Stark shift of chloroacetyl chloride at 60 kV/cm

Treat chloroacetyl chloride (SMILES O=C(Cl)CCl), with the dihedral O–C–C–Cl near 120°, as a rigid rotor with principal axes a, b and c, ignoring nuclear spin and any torsion or inversion (whose tunnelling can average away a component of a real dipole). Its calculated dipole (B3LYP/def2-SVPD) is 1.14 D along the a axis, 0.36 D along the b axis and 1.74 D along the c axis. With no angular momentum about the field, a state is a function of the field's direction n = (x, y, z) in the frame (a, b, c). In GHz, with its rounded rotational constants, a coupling of 0.5034 per D·kV/cm and L = −i n×∇ on the unit sphere,

H = 4.8 L_x² + 2.08 L_y² + 1.56 L_z² − 34.4x − 10.9y − 52.6z.

Bound its lowest eigenvalue E, and how well 60 kV/cm orients the dipole. All claims are about this model, not about experiment.

Bounds, including derived ones and any figure marked "at least", are rounded outwards (lower ones down, upper ones up), and the field term's minimum is rounded down. Gaps and percentages come from the printed bounds.

The field term alone gives E ≥ −63.7882. To use the kinetic energy, take Barta's bound E ≥ min Hψ/ψ with ψ = exp(k·n). The linear part of this local energy is (3.64k_x − 34.4)x + (6.36k_y − 10.9)y + (6.88k_z − 52.6)z, and the rest is −4.8(n×k)_x² − 2.08(n×k)_y² − 1.56(n×k)_z². Cancelling the linear part, with k ≈ (9.45, 1.71, 7.65), proves E ≥ −438, worse than before. The better choice k = (1.7, 0.45, 2.14) has

Hψ/ψ ≈ −28.212x − 8.038y − 37.877z − 9.841x² + 2.387xy + 15.134xz − 26.49y² + 9.245yz − 6.983z².

Add 27.56(x² + y² + z² − 1), which is zero, and complete the squares:

17.72(x + 0.06735y + 0.4271z − 0.7961)² + 0.9891(y + 4.158z − 3.103)² + 0.2449(z − 0.6288)² − 48.408.

Done in exact fractions, this gives E ≥ −48.41.

From above, k = (2, 0.55, 2.6) has |⟨n⟩| = coth 2|k| − 1/(2|k|) = 0.849674, with |k| = 3.32603, and energy (0.849674/3.32603)(1.82·2² + 3.18·0.55² + 3.44·2.6² − 34.4·2 − 10.9·0.55 − 52.6·2.6). Hence E ≤ −45.99.

For a convergent ladder, keep the spherical harmonics up to J, and within the rest replace the field term by its minimum, about −63.7882. That lowers H and leaves only shell J + 1 coupled; higher shells lie above 1.56(J + 2)(J + 3) − 63.7882. At J = 0 the coupled levels solve E = −34.4²/[3(−60.15 − E)] − 10.9²/[3(−57.43 − E)] − 52.6²/[3(−56.91 − E)], and the bound is the least of all these.

J | lower | Ritz (upper) | gap/|E| | time
0 | −76 | 0 | 165% | 4 ms
1 | −68 | −34 | 74% | 5 ms
2 | −57 | −43 | 30% | 10 ms
3 | −47.6 | −45.6 | 4.3% | 5 ms
4 | −46.21 | −46.08 | 0.28% | 6 ms
5 | −46.1376 | −46.1317 | 0.013% | 10 ms
6 | −46.13500 | −46.13477 | 0.00050% | 10 ms
7 | −46.134919 | −46.134913 | 1.3×10⁻⁵% | 10 ms
8 | −46.134918 | −46.134917 | 2.2×10⁻⁶% | 20 ms

So the exponentials miss E by 4.9% from below and 0.31% from above, and the ladder passes them at J = 3 and J = 4. Second-order perturbation theory, −(34.4²/3.64 + 10.9²/6.36 + 52.6²/6.88)/3 = −249, is too low by at least 200. Harmonic libration about the field, with quanta 16.20 and 22.21, gives half their sum less 63.7882, or −44.58, too high by at least 1.5. Taken alone, the dipole along a gives [−24.151, −24.150], the dipole along b gives [−4.3243, −4.3242] and the dipole along c gives [−35.561, −35.560]; their sum is too low by at least 17.

E is concave in the field, and its slope against the relative field is −√(34.4² + 10.9² + 52.6²)⟨cos⟩, for the angle between dipole and field. At 59.4 and 60.6 kV/cm it is at least −45.5935 and −46.67682, against at most −46.13491 midway. So (−45.5935 + 46.13491)/0.01 ≤ √(34.4² + 10.9² + 52.6²)⟨cos⟩ ≤ (−46.13491 + 46.67682)/0.01, and for chloroacetyl chloride ⟨cos⟩ lies in [0.84876, 0.84955]. The last Ritz state has ⟨n⟩ = (0.511, 0.143, 0.666), uncertified, for a dipole along (0.539, 0.171, 0.825). The next eigenvalue of this H, 3.64 above E without a field, lies in [−30.59195, −30.59194] by the last row's matrices, which is 15.5429 to 15.5430 above it.

Gaps and ratios use the printed bounds unless stated. Intermediate decimals and uncertified values are each rounded from full precision. The comparisons with E use the table's best bounds, which are tighter than the worked exponentials'.